Raising a lower bound a few operators at a time: 4 electrons in 4 orbitals of chlorocarbene with its C–H bond stretched to 1.70 Å, with one electron added

Chlorocarbene (CHCl, SMILES [CH]Cl), with its C–H bond stretched from 1.11 to 1.70 Å. We keep 4 electrons in 4 atom-centred combinations of RHF/cc-pVDZ orbitals, and freeze the other 20. They are 1 = sp(C→H), 2 = s(H), 3 = sp(C), 4 = p(C).

Let a_p and b_p remove an up and a down electron from orbital p, and E_pq = a_p†a_q + b_p†b_q. Then H = Σ h_pq E_pq + ½ Σ (pq|rs) (E_pq E_rs − δ_qr E_ps) is defined by these rounded integrals, with h_pq = h_qp and (pq|rs) = (qp|rs) = (rs|pq). Any others are set to zero. That can drop small repulsion integrals, apart from their mean field, which we add to h. With that and the rounding, this H is only a model of the active space. Energies are in millihartree.
h11 = −1813, h22 = −1369, h33 = −1965, h44 = −1657, h12 = −135, h13 = −144, h23 = −65
(11|11) = 664, (11|22) = 349, (11|33) = 540, (11|44) = 538, (22|22) = 673, (22|33) = 268, (22|44) = 275, (33|33) = 650, (33|44) = 540, (44|44) = 566
(12|12) = 10, (13|13) = 74, (14|14) = 38, (23|23) = 3, (34|34) = 91
(11|12) = −10, (11|13) = 53, (11|23) = 5, (22|12) = 6, (22|13) = 46, (22|23) = −14, (33|12) = −22, (33|13) = −20, (33|23) = 12, (44|12) = −17, (44|13) = 14, (44|23) = 6
(12|13) = 8, (13|23) = −9, (14|34) = 23

Here we add one electron, and keep the same orbitals and geometry.

E₀ is the lowest energy of this finite-basis H for 5 electrons with total spin 1/2. ⟨H⟩ is linear in the moments γ_pq = ⟨E_pq⟩ and Γ(pq|rs) = ⟨E_pq E_rs⟩ − δ_qr γ_ps, the spin-free one- and two-electron reduced density matrices (RDMs). As H is real, we can take the state to be real, with γ_pq = γ_qp and Γ(pq|rs) = Γ(rs|pq) = Γ(qp|sr). Minimizing ⟨H⟩ over all values of the moments that meet a chosen set of necessary conditions is a semidefinite program, and gives a lower bound (the variational 2-RDM method, or bootstrap).

Our operators are the excitations E_pq, the triplet excitations M_pq = √6 b_p†a_q, the singlet pairs S_pq = b_q a_p + b_p a_q, the triplet pairs T_pq = √6 a_q a_p, the hole pairs S† and T†, and c_p = √2 a_p and c†. The square roots only clear fractions. Averaging a state over all directions of its spin leaves γ and Γ unchanged, so we always do so, for trial states too. Then γ and Γ determine the averages of our operators' products. Normal ordering gives
⟨E_pq†E_rs⟩ = δ_pr γ_qs + Γ(qp|rs)
⟨M_pq†M_rs⟩ = 3δ_pr γ_qs − Γ(qp|rs) − 2Γ(qs|rp)
⟨S_pq†S_rs⟩ = Γ(pr|qs) + Γ(ps|qr)
⟨T_pq†T_rs⟩ = Γ(pr|qs) − Γ(ps|qr)
For holes, add 2δ_pq w_rs + 2δ_rs w_pq − δ_ps w_rq − δ_rq w_ps to each Γ(pq|rs), where w = δ − γ.

The N-representability conditions that we impose are:
- Sum rules, two for the number of electrons and one for the total spin: Σ γ_pp = 5, Σ_r Γ(pq|rr) = 4γ_pq and Σ Γ(pq|qp) = −4.
- Box bounds: 0 ≤ γ_pp ≤ 2, 0 ≤ Γ(pp|qq) ≤ 4, and any other γ is within ±1 and Γ within ±2.
- ⟨A†A⟩ ≥ 0 for each single operator A above.
- The square O†O has ⟨O†O⟩ ≥ 0 for every real combination O of the operators in a chosen basis, so that their moment matrix ⟨A†B⟩ is positive semidefinite. It has a block for each type of operator, and the constant 1 counts as type E. Complete blocks give the P (S, T), Q (S†, T†) and G (E, M) conditions.

This H is small enough to diagonalize, so we do that first. To make a trial state, we take the main kets of the exact lowest state, and optimize and round their amplitudes. This trial state, which we don't normalize, gives an upper bound. In its kets, pq creates the singlet pair a_p†b_q† + a_q†b_p†, pp creates a_p†b_p†, and a lone p creates a_p†.
ψ = 50|22 33 4⟩ + 48|12 33 4⟩ + 20|11 33 4⟩ − 5|11 22 4⟩ + 5|14 33 2⟩ − 4|11 23 4⟩ − 2|22 34 1⟩
Its energy is U ≈ −4730.703, and its correlation energy, counted from the determinant of its most occupied natural orbitals, is 28. The orbitals hold 0.71, 1.30, 1.99 and 1.00 electrons. By the gap we mean U minus the lower bound, and by a gain or loss a rise or fall of the lower bound. We also solve with complete blocks beforehand, and use that bound and E₀ to judge our progress and decide when to stop.

We start from 25 operators, and add 7 by a quick search that, after each solve, takes the candidate with the highest estimated gain per operator. That gives this basis:
Complete blocks: c, c†
Block E: 1, E11, E22, E31, E33, E44
Block M: M11, M21, M22, M31, M33, M44
Block S: S11, S12, S22, S33, S44
Block S†: all but S14†, S24† and S34†
The bound is then −4755.71.

At each step we look for single operators or small groups that would rule out the current minimizer, and shortlist them, mainly by cheap estimates that use ψ. We try each candidate by solving again, and keep the one that raises the bound most per operator. Those that we show or work through are picked afterwards: the winner, and a sample that favours large gains and violations. Choices are made before rounding, and ties or very near ties are broken arbitrarily. Gains, losses and computed bounds follow from the rounded gaps, so a very small gain or loss shows as zero. Moments, matrix entries, weights and other diagnostics are each rounded from unrounded values, so they can disagree in the last digits, or show as zero when small. Numbers are computed in floating point unless they are called proved. Proved bounds are rounded outwards, and the windows between them come from the printed numbers, as do percentages. By the minimizer we mean the optimal moments, taken near their analytic centre if they aren't unique.

The dual solution is a certificate: it writes ⟨H⟩ as the bound plus nonnegative terms, such as weighted squares. A term's slack is its value in ψ, so the slacks add up to the gap and show where the bound, or ψ, falls short. In a tight certificate, an operator's square can therefore have a large weight only if the operator nearly annihilates ψ. A certificate's split into squares isn't unique, so squares that we quote in different places can come from different splits.

Step 1. The gap is 25.01. We try 22 candidates, and show 10.
(a) The minimizer has Γ(14|43) = −0.35 (−0.05 in ψ; coefficient 46 in ⟨H⟩, counting every term with this moment) and Γ(14|42) = −0.23 (−0.48 in ψ; coefficient 0 in ⟨H⟩). For A = M31, B = M21, C = M44 and D = M23,
⟨A†A⟩ = 3γ11 − 2Γ(11|33) − Γ(13|31) = 0.176
⟨A†B⟩ = −2Γ(11|23) − Γ(12|31) = 0.001, ⟨B†B⟩ = 3γ11 − 2Γ(11|22) − Γ(12|21) = 0.32
⟨A†C⟩ = −Γ(13|44) − 2Γ(14|43) = 0.60, ⟨B†C⟩ = −Γ(12|44) − 2Γ(14|42) = −0.45, ⟨C†C⟩ = 3γ44 − 3Γ(44|44) = 2.86
⟨A†D⟩ = −3Γ(13|23) = −0.45, ⟨B†D⟩ = 3γ13 − Γ(12|23) − 2Γ(13|22) = 0.17, ⟨C†D⟩ = −Γ(23|44) − 2Γ(24|43) = −0.15, ⟨D†D⟩ = 3γ33 − 2Γ(22|33) − Γ(23|32) = 2.10
So O = A − 0.4B − 0.3C + 0.2D has ⟨O†O⟩ = −0.089, against 0.30 in ψ.
Adding M23 gains 0.99.
(b) The minimizer has Γ(14|41) = −0.75 (−0.45 in ψ; coefficient 38 in ⟨H⟩) and Γ(14|42) = −0.23 (−0.48 in ψ; coefficient 0 in ⟨H⟩). For A = M11, B = M12 and C = M44,
⟨A†A⟩ = 3γ11 − 3Γ(11|11) = 1.73
⟨A†B⟩ = 3γ12 − 3Γ(11|12) = 1.91, ⟨B†B⟩ = 3γ22 − 2Γ(11|22) − Γ(12|21) = 1.94
⟨A†C⟩ = −Γ(11|44) − 2Γ(14|41) = 0.73, ⟨B†C⟩ = −Γ(12|44) − 2Γ(14|42) = −0.45, ⟨C†C⟩ = 3γ44 − 3Γ(44|44) = 2.86
So O = A − 0.9B − 0.4C has ⟨O†O⟩ = −0.59, against 0.41 in ψ.
Adding M12 gains 10.15.
Gains from other candidates: E13 → 1.06; E14 and E34 → 8.06; E21 → 2.02; E41 and E42 → 7.86; M32 → 3.68; S14 and S24 → 7.08; S14, S24 and S34 → 7.08; S14† and S34† → 9.23.
We keep M12, which moves an electron from s(H) to sp(C→H) and flips its spin. The operator M12 − 1.4 M11 takes an electron from the antibonding combination of s(H) and sp(C→H), φ2 − 1.4φ1 (where φ_p is orbital p), which holds only 0.07 electrons. So its square averages to only 0.21 in ψ, against 2.1 for M12 alone. The new certificate has M12 in the square of M12 − 0.88 M11 − 0.54 M21 + 0.45 M22 + …, with weight 34, and its cross terms with M12 supply −179 of the coefficient −270 of γ12 in ⟨H⟩.

Step 2. The gap is 14.86. We try 21 candidates, and show 10.
Slack in each block or other part of the certificate, leaving out any that rounds to zero: single operators 0.7, E 0.6, M 8.8, S 1.4, S† 1.6, c† 1.8.
Terms with most slack, taking at most one from each block: the square of M31 + 0.4 M11 + 0.33 M33 − 0.27 M44 + … with weight 45 has 7.7; the square of c3† + 0.73 c2† + 0.56 c1† with weight 52 has 1.8.
(a) The minimizer has Γ(12|31) = 0.21 (0.04 in ψ; coefficient 16 in ⟨H⟩) and Γ(22|23) = 0.05 (−0.01 in ψ; coefficient −28 in ⟨H⟩). For A = M32, B = M11 and C = M22,
⟨A†A⟩ = 3γ22 − 2Γ(22|33) − Γ(23|32) = 0.06
⟨A†B⟩ = −Γ(11|23) − 2Γ(12|31) = −0.25, ⟨B†B⟩ = 3γ11 − 3Γ(11|11) = 1.78
⟨A†C⟩ = −3Γ(22|23) = −0.16, ⟨B†C⟩ = −Γ(11|22) − 2Γ(12|21) = −1.78, ⟨C†C⟩ = 3γ22 − 3Γ(22|22) = 1.78
So O = A + 0.8B + 0.8C has ⟨O†O⟩ = −0.60, against 0.049 in ψ.
Adding M32 gains 5.03.
(b) The minimizer has Γ(14|43) = −0.35 (−0.05 in ψ; coefficient 46 in ⟨H⟩). For A = S34† and B = S14†,
⟨A†A⟩ = 2 − γ33 − γ44 + Γ(33|44) + Γ(34|43) = 0
⟨A†B⟩ = −γ13 + Γ(13|44) + Γ(14|43) = −0.32, ⟨B†B⟩ = 2 − γ11 − γ44 + Γ(11|44) + Γ(14|41) = 0.48
So O = A + 0.5B has ⟨O†O⟩ = −0.20, against 0.10 in ψ.
Adding S14† and S34† gains 8.20, though neither helps alone.
Gains from other candidates: E13 → 0.44; E21 → 3.17; E32 → 3.86; S13 → 0.17; S14, S24 and S34 → 0.01; S23 → 0.99; T12† and T13† → 4.07; T13† and T23† → 0.18.
We keep M32, which moves an electron from s(H) to sp(C) and flips its spin. Since M32 puts an electron into the nearly full sp(C), it nearly annihilates ψ, and its square averages to only 0.024 there. The new certificate has M32 in the square of M32 + 0.96 M11 − 0.81 M12 − 0.77 M33 + …, with weight 15, and its cross terms with M32 supply −68 of the coefficient −130 of γ23 in ⟨H⟩.

Step 3. The gap is 9.83. We try 22 candidates, and show 10.
Slack by part: single operators 0.7, E 0.3, M 6.7, S 1.0, S† 1.1.
Terms with most slack: the square of M31 + 0.63 M11 − 0.43 M12 + 0.32 M21 + … with weight 49 has 5.5; the square of S33† + 0.33 S22† + 0.27 S44† − 0.27 S23† + … with weight 65 has 1.1.
(a) The minimizer has Γ(14|43) = −0.31 (−0.05 in ψ; coefficient 46 in ⟨H⟩). For A = S34† and B = S14†,
⟨A†A⟩ = 2 − γ33 − γ44 + Γ(33|44) + Γ(34|43) = 0
⟨A†B⟩ = −γ13 + Γ(13|44) + Γ(14|43) = −0.28, ⟨B†B⟩ = 2 − γ11 − γ44 + Γ(11|44) + Γ(14|41) = 0.55
So O = A + 0.4B has ⟨O†O⟩ = −0.14, against 0.056 in ψ.
Adding S14† and S34† gains 5.10, though neither helps alone.
(b) The minimizer has Γ(14|42) = −0.409 (−0.48 in ψ; coefficient 0 in ⟨H⟩), γ11 = 0.709, γ12 = 0.883, γ22 = 1.32, Γ(14|41) = −0.471 and Γ(24|42) = −0.57. For O = E41 − 0.6 E42,
⟨O†O⟩ = [γ11 + Γ(14|41)] + 0.36[γ22 + Γ(24|42)] − 1.2[γ12 + Γ(14|42)] = 0.238 + 0.270 − 0.569 = −0.061, against 0.037 in ψ.
Adding E41 and E42 gains 0.26, though neither helps alone.
(c) The minimizer has Γ(11|22) = 0.629 (0.610 in ψ) and Γ(11|23) = −0.060 (−0.048 in ψ; coefficient 10 in ⟨H⟩). For A = M21, B = M22, C = M31 and D = M13,
⟨A†A⟩ = 3γ11 − 2Γ(11|22) − Γ(12|21) = 0.317
⟨A†B⟩ = 3γ12 − 3Γ(12|22) = 0.733, ⟨B†B⟩ = 3γ22 − 3Γ(22|22) = 1.74
⟨A†C⟩ = −2Γ(11|23) − Γ(12|31) = 0.082, ⟨B†C⟩ = −2Γ(12|23) − Γ(13|22) = 0.198, ⟨C†C⟩ = 3γ11 − 2Γ(11|33) − Γ(13|31) = 0.13
⟨A†D⟩ = −3Γ(12|13) = −0.26, ⟨B†D⟩ = −2Γ(12|23) − Γ(13|22) = 0.20, ⟨C†D⟩ = −3Γ(13|13) = 0.41, ⟨D†D⟩ = 3γ33 − 2Γ(11|33) − Γ(13|31) = 3.87
So O = A − 0.4B − 0.4C + 0.1D has ⟨O†O⟩ = −0.035, against 0.018 in ψ.
Adding M13 gains 2.16.
Gains from other candidates: E14, E24 and E34 → 3.82; E23 → 0.34; E32 → 0.12; M23 → 2.93; T12† and T13† → 0.07; T12†, T13† and T23† → 0.86; T14†, T24† and T34† → 1.69.
We keep M23, which moves an electron from sp(C) to s(H) and flips its spin. To see why M31 and M23 go together, note that M31|11 22 4⟩ = M23|12 33 4⟩. These kets have amplitudes −5 and 48 in ψ, so they cancel in M31 + 0.1 M23. Its square averages to 0.019 in ψ, against 0.036 for M31 alone. The new certificate has M23 in the square of M31 − 0.54 M32 − 0.36 M21 + 0.18 M23 − 0.15 M44 + …, with weight 39, and its cross terms with M23 supply 2.1 of the coefficient 12 of Γ(23|44) in ⟨H⟩.

Step 4. The gap is 6.90. We try 22 candidates, and show 9.
Terms with most slack: the square of M31 + 0.47 M11 − 0.37 M12 + 0.25 M21 + … with weight 60 has 4.1.
(a) The minimizer has Γ(14|43) = −0.23 (−0.05 in ψ; coefficient 46 in ⟨H⟩) and Γ(14|42) = −0.39 (−0.48 in ψ; coefficient 0 in ⟨H⟩). For A = T24†, B = T14† and C = T34†,
⟨A†A⟩ = 6 − 3γ22 − 3γ44 + Γ(22|44) − Γ(24|42) = 0.86
⟨A†B⟩ = −3γ12 + Γ(12|44) − Γ(14|42) = −1.40, ⟨B†B⟩ = 6 − 3γ11 − 3γ44 + Γ(11|44) − Γ(14|41) = 2.07
⟨A†C⟩ = −3γ23 + Γ(23|44) − Γ(24|43) = −0.01, ⟨B†C⟩ = −3γ13 + Γ(13|44) − Γ(14|43) = 0.12, ⟨C†C⟩ = 6 − 3γ33 − 3γ44 + Γ(33|44) − Γ(34|43) = 0.01
So O = A + 0.7B − 0.6C has ⟨O†O⟩ = −0.17, against 0.15 in ψ.
Adding T14†, T24† and T34† gains 0.58.
(b) The minimizer has Γ(13|23) = 0.092 (0.064 in ψ; coefficient −18 in ⟨H⟩) and Γ(22|33) = 2.593 (2.577 in ψ). For A = M32, B = M23 and C = M13,
⟨A†A⟩ = 3γ22 − 2Γ(22|33) − Γ(23|32) = 0.027
⟨A†B⟩ = −3Γ(23|23) = 0.122, ⟨B†B⟩ = 3γ33 − 2Γ(22|33) − Γ(23|32) = 1.98
⟨A†C⟩ = −3Γ(13|23) = −0.276, ⟨B†C⟩ = −2Γ(12|33) − Γ(13|32) = −2.68, ⟨C†C⟩ = 3γ33 − 2Γ(11|33) − Γ(13|31) = 3.87
So O = A + 0.4B + 0.36C has ⟨O†O⟩ = −0.028, against 0.018 in ψ.
Adding M13 gains 1.10.
(c) The minimizer has Γ(14|43) = −0.23 (−0.05 in ψ; coefficient 46 in ⟨H⟩). For A = S34† and B = S14†,
⟨A†A⟩ = 2 − γ33 − γ44 + Γ(33|44) + Γ(34|43) = 0
⟨A†B⟩ = −γ13 + Γ(13|44) + Γ(14|43) = −0.21, ⟨B†B⟩ = 2 − γ11 − γ44 + Γ(11|44) + Γ(14|41) = 0.52
So O = A + 0.4B has ⟨O†O⟩ = −0.085, against 0.056 in ψ.
Adding S14† and S34† gains 2.93, though neither helps alone.
Gains from other candidates: E23 → 0.24; E41 and E42 → 0.64; S14, S24 and S34 → 0.34; S23 → 0.25; S24† and S34† → 0.11; T12† and T23† → 0.26.
We keep S14† and S34†. Note that S34†|22 34 1⟩ = 2 S14†|22 33 4⟩. These kets have amplitudes −2 and 50 in ψ, so they cancel in S34† + 0.08 S14†. Its square averages to 0.0034 in ψ, against 0.0080 for S34† alone. The new certificate has S14† in the square of S34† + 0.16 S14†, with weight 92, and its cross terms with S14† supply 29 of the coefficient 46 of Γ(14|43) in ⟨H⟩.

Step 5. The gap is 3.97. We try 18 candidates, and show 8.
Slack by part: single operators 0.32, E 0.53, M 2.08, S 0.18, S† 0.86.
(a) The minimizer has γ22 = 1.308 (1.299 in ψ) and Γ(13|22) = 0.052 (0.076 in ψ; coefficient 92 in ⟨H⟩). For A = T12† and B = T23†,
⟨A†A⟩ = 6 − 3γ11 − 3γ22 + Γ(11|22) − Γ(12|21) = 0.004
⟨A†B⟩ = 3γ13 + Γ(12|23) − Γ(13|22) = 0.019, ⟨B†B⟩ = 6 − 3γ22 − 3γ33 + Γ(22|33) − Γ(23|32) = 0.021
So O = A − 0.6B has ⟨O†O⟩ = −0.011, against 0.010 in ψ.
Adding T12† and T23† gains 0.15.
(b) The minimizer has Γ(14|42) = −0.41 (−0.48 in ψ; coefficient 0 in ⟨H⟩), Γ(14|41) = −0.51 (−0.45 in ψ; coefficient 38 in ⟨H⟩), γ11 = 0.71, γ12 = 0.88, γ22 = 1.31 and Γ(24|42) = −0.52. For O = E41 − 0.6 E42,
⟨O†O⟩ = [γ11 + Γ(14|41)] + 0.36[γ22 + Γ(24|42)] − 1.2[γ12 + Γ(14|42)] = 0.200 + 0.284 − 0.564 = −0.080, against 0.037 in ψ.
Adding E41 and E42 gains 0.54, though neither helps alone.
(c) The minimizer has Γ(13|23) = 0.095 (0.064 in ψ; coefficient −18 in ⟨H⟩) and Γ(22|33) = 2.590 (2.577 in ψ). For A = M32, B = M13 and C = M23,
⟨A†A⟩ = 3γ22 − 2Γ(22|33) − Γ(23|32) = 0.032
⟨A†B⟩ = −3Γ(13|23) = −0.284, ⟨B†B⟩ = 3γ33 − 2Γ(11|33) − Γ(13|31) = 3.87
⟨A†C⟩ = −3Γ(23|23) = 0.125, ⟨B†C⟩ = −2Γ(12|33) − Γ(13|32) = −2.668, ⟨C†C⟩ = 3γ33 − 2Γ(22|33) − Γ(23|32) = 2.04
So O = A + 0.3B + 0.3C has ⟨O†O⟩ = −0.012, against 0.014 in ψ.
Adding M13 gains 0.69.
Gains from other candidates: S13 → 0.21; S14 and S24 → 0.32; S23 → 0.23; S24† → 0.25; T12† and T13† → 0.03.
We keep M13, which moves an electron from sp(C) to sp(C→H) and flips its spin. The operator M13 + 1.4 M23 puts an electron into the bonding combination of sp(C→H) and s(H), φ1 + 1.4φ2, which already holds 1.95 electrons. So its square averages to only 0.46 in ψ, against 3.9 for M13 alone. The new certificate has M13 in the square of M32 − 0.8 M21 + 0.52 M23 + 0.37 M13 + …, with weight 16, and its cross terms with M13 supply −12 of the coefficient −44 of Γ(12|33) in ⟨H⟩.

Step 6. The gap is 3.28. We try 15 candidates.
The off-diagonal moments that lower the minimizer's energy most, relative to ψ, are Γ(14|41) = −0.52 (−0.45 in ψ; coefficient 38 in ⟨H⟩), Γ(13|13) = −0.096 (−0.070 in ψ; coefficient 74 in ⟨H⟩) and Γ(14|43) = −0.09 (−0.05 in ψ; coefficient 46 in ⟨H⟩).
As a check, we then solve for each operator not yet in block E, with these gains: E12 → 0.01; E13 → 0.14; E14 → 0.00; E21 → 0.03; E23 → 0.29; E24 → 0.00; E32 → 0.03; E34 → 0.00; E41 → 0.00; E42 → 0.00; E43 → 0.00.
And for each not yet in block S: S13 → 0.09; S14 → 0.00; S23 → 0.09; S24 → 0.00; S34 → 0.00.
And for each not yet in block S†: S24† → 0.48.
The best of these is also the best of our candidates. We keep S24†, which puts a singlet pair into s(H) and p(C). The operator S24† + 0.7 S14† puts an electron into the bonding combination of s(H) and sp(C→H), φ2 + 0.7φ1, which already holds 1.95 electrons. So its square averages to only 0.056 in ψ, against 0.45 for S24† alone. The new certificate has S24† in the square of S34† + 0.24 S14† + 0.1 S24†, with weight 78.

In tables, O combines the new operators, and perhaps some already in the basis, so that its square has a negative average at the minimizer.

Step 7. The gap is 2.795. We try 15 candidates, and show 7.
Terms with most slack: the square of M12 − 0.71 M11 − 0.65 M31 + 0.62 M22 + … with weight 29 has 0.9; the square of E22 + 0.98 E11 + 0.68 E31 − 3.12 + … with weight 71 has 0.43; the square of S34† + 0.24 S14† + 0.1 S24† with weight 78 has 0.39.
add | O | ⟨O†O⟩ | in ψ | gain
E23 | E31 − 0.64 E44 + 0.3 E11 + 0.3 E22 − 0.1 E23 | −0.0053 | 0.0048 | 0.323
E41, E42 | E41 − 0.6 E42 | −0.081 | 0.037 | 0.416
S14, S24 | S14 − 0.6 S24 | −0.063 | 0.037 | 0.329
S23 | S11 − 0.9 S12 + 0.6 S44 + 0.4 S22 − 0.1 S23 + 0.1 S33 | −0.010 | 0.011 | 0.071
T12†, T13†, T23† | T12† − 0.8 T23† + 0.5 T13† | −0.020 | 0.015 | 0.174
T12†, T23† | T12† − 0.7 T23† | −0.012 | 0.010 | 0.132
T14†, T24†, T34† | T34† + 0.8 T24† + 0.5 T14† | −0.024 | 0.047 | 0.088
We keep E23, which moves an electron from sp(C) to s(H). The new certificate has E23 in the square of E31 + 0.92 E22 − 0.1 E23 − 2.93 + …, with weight 66, and its cross terms with E23 supply −13 of the coefficient −18 of Γ(13|23) in ⟨H⟩.

Step 8. The gap is 2.472. We try 14 candidates, and show 8.
(a) The minimizer has γ22 = 1.309 (1.299 in ψ) and Γ(12|23) = −0.102 (−0.115 in ψ; coefficient 0 in ⟨H⟩). For A = T12† and B = T23†,
⟨A†A⟩ = 6 − 3γ11 − 3γ22 + Γ(11|22) − Γ(12|21) = 0
⟨A†B⟩ = 3γ13 + Γ(12|23) − Γ(13|22) = 0.0064, ⟨B†B⟩ = 6 − 3γ22 − 3γ33 + Γ(22|33) − Γ(23|32) = 0.009
So O = A − 0.5B has ⟨O†O⟩ = −0.0042, against 0.010 in ψ.
Adding T12† and T23† gains 0.036.
(b) The minimizer has Γ(14|42) = −0.422 (−0.48 in ψ; coefficient 0 in ⟨H⟩), Γ(14|41) = −0.498 (−0.45 in ψ; coefficient 38 in ⟨H⟩), γ11 = 0.704, γ12 = 0.888, γ22 = 1.31 and Γ(24|42) = −0.53. For O = E41 − 0.6 E42,
⟨O†O⟩ = [γ11 + Γ(14|41)] + 0.36[γ22 + Γ(24|42)] − 1.2[γ12 + Γ(14|42)] = 0.206 + 0.281 − 0.559 = −0.072, against 0.037 in ψ.
Adding E41 and E42 gains 0.330, though neither helps alone.
(c) The minimizer has γ22 = 1.309 (1.299 in ψ) and γ23 = −0.027 (−0.032 in ψ; coefficient −130 in ⟨H⟩). For A = T12†, B = T13† and C = T23†,
⟨A†A⟩ = 6 − 3γ11 − 3γ22 + Γ(11|22) − Γ(12|21) = 0
⟨A†B⟩ = −3γ23 + Γ(11|23) − Γ(12|31) = −0.004, ⟨B†B⟩ = 6 − 3γ11 − 3γ33 + Γ(11|33) − Γ(13|31) = 0.006
⟨A†C⟩ = 3γ13 + Γ(12|23) − Γ(13|22) = 0.006, ⟨B†C⟩ = −3γ12 + Γ(12|33) − Γ(13|32) = 0.008, ⟨C†C⟩ = 6 − 3γ22 − 3γ33 + Γ(22|33) − Γ(23|32) = 0.009
So O = A + 0.7B − 0.7C has ⟨O†O⟩ = −0.014, against 0.017 in ψ.
Adding T12†, T13† and T23† gains 0.129.
Gains from other candidates: S13 → 0.060; S14 and S24 → 0.240; S23 → 0.063; T12† and T13† → 0.006; T14†, T24† and T34† → 0.075.
We keep E41 and E42. The operator E42 − 1.4 E41 takes an electron from the antibonding combination of s(H) and sp(C→H), φ2 − 1.4φ1, which holds only 0.07 electrons. So its square averages to only 0.11 in ψ, against 0.75 for E42 alone. The new certificate has E42 in the square of E41 − 0.55 E42, with weight 7.5.

With 10 operators added, the bound is −4732.845 and the gap is 2.142. We stop here, because little is left to gain in this way.

Gains from completing one block: E → 0.405; M → 0.000; S → 0.033; T → 0.000; T† → 0.172.
Completing every block, which gives all of P, Q and G, would leave a gap of 1.701. Adding the T1 and T2 conditions as well, ⟨O†O + OO†⟩ ≥ 0 for every cubic O, would leave 0.237.

To see which of the first 7 choices still matter, we take each out of the final basis in turn:
operators | gain when added | loss if removed now
M12 | 10.15 | 2.29
M32 | 5.03 | 1.38
M23 | 2.93 | 1.10
S14†, S34† | 2.93 | 3.15
M13 | 0.69 | 0.99
S24† | 0.48 | 0.482
E23 | 0.323 | 0.237

A cheaper search takes the candidate with the highest score per operator at each step, without trying the others. Let −v be the lowest eigenvalue that the candidate's block would have at the minimizer, and s the average in ψ of that eigenvector's square. To offset the factors √6, we divide the violations in blocks M, T and T† by 3 before comparing them. From the same start, each score picks up to 10 operators, and stops sooner if it finds no candidate that fits. These are its picks, and the gap after each:
By the violation v: S14 and S24 → 17.93; E32 → 12.31; E14 and E34 → 8.31; E24 → 8.30; S13 → 7.62; E13 → 7.11; S24† and S34† → 5.40.
By the relative violation v/(v + s): M32 → 21.33; E23 → 20.38; M12 → 9.49; M13 → 7.38; S13 → 7.20; T13† and T23† → 7.17; T12† → 6.68; M23 → 5.37; S23 → 5.32.
By their product v²/(v + s): S14 and S24 → 17.93; E32 → 12.31; E14, E24 and E34 → 8.30; M23 → 7.15; S24† and S34† → 5.56; M12 → 4.63.
The search above left 2.142 after 10 operators.

The sum-of-squares certificate for the conditions that we chose, rounded to rational numbers and verified in exact arithmetic, proves E₀ ≥ −4732.846. These are some of its main squares:
weight | operator | slack
134 | S22† − 0.34 S11† − 0.2 S13† + 0.2 S23† + … | 0.04
56 | E22 + 0.99 E31 + 0.97 E11 − 3.25 + … | 0.26
51 | S33† + 0.52 S11† + 0.45 S44† + 0.43 S12† + … | 0.03
51 | M32 − 0.38 M21 − 0.34 M31 + 0.34 M22 + … | 0.40
40 | M21 + 0.73 M11 − 0.68 M12 − 0.43 M22 + … | 0.27
31 | M31 − 0.49 M12 + 0.46 M11 + 0.38 M33 + … | 0.37

With the trial state, we have proved −4732.846 ≤ E₀ ≤ −4730.703, a window of 2.143, or 7.7% of ψ's correlation energy. Our earlier diagonalization gave E₀ ≈ −4730.906, so the lower bound is off by 1.940 and the upper by 0.203.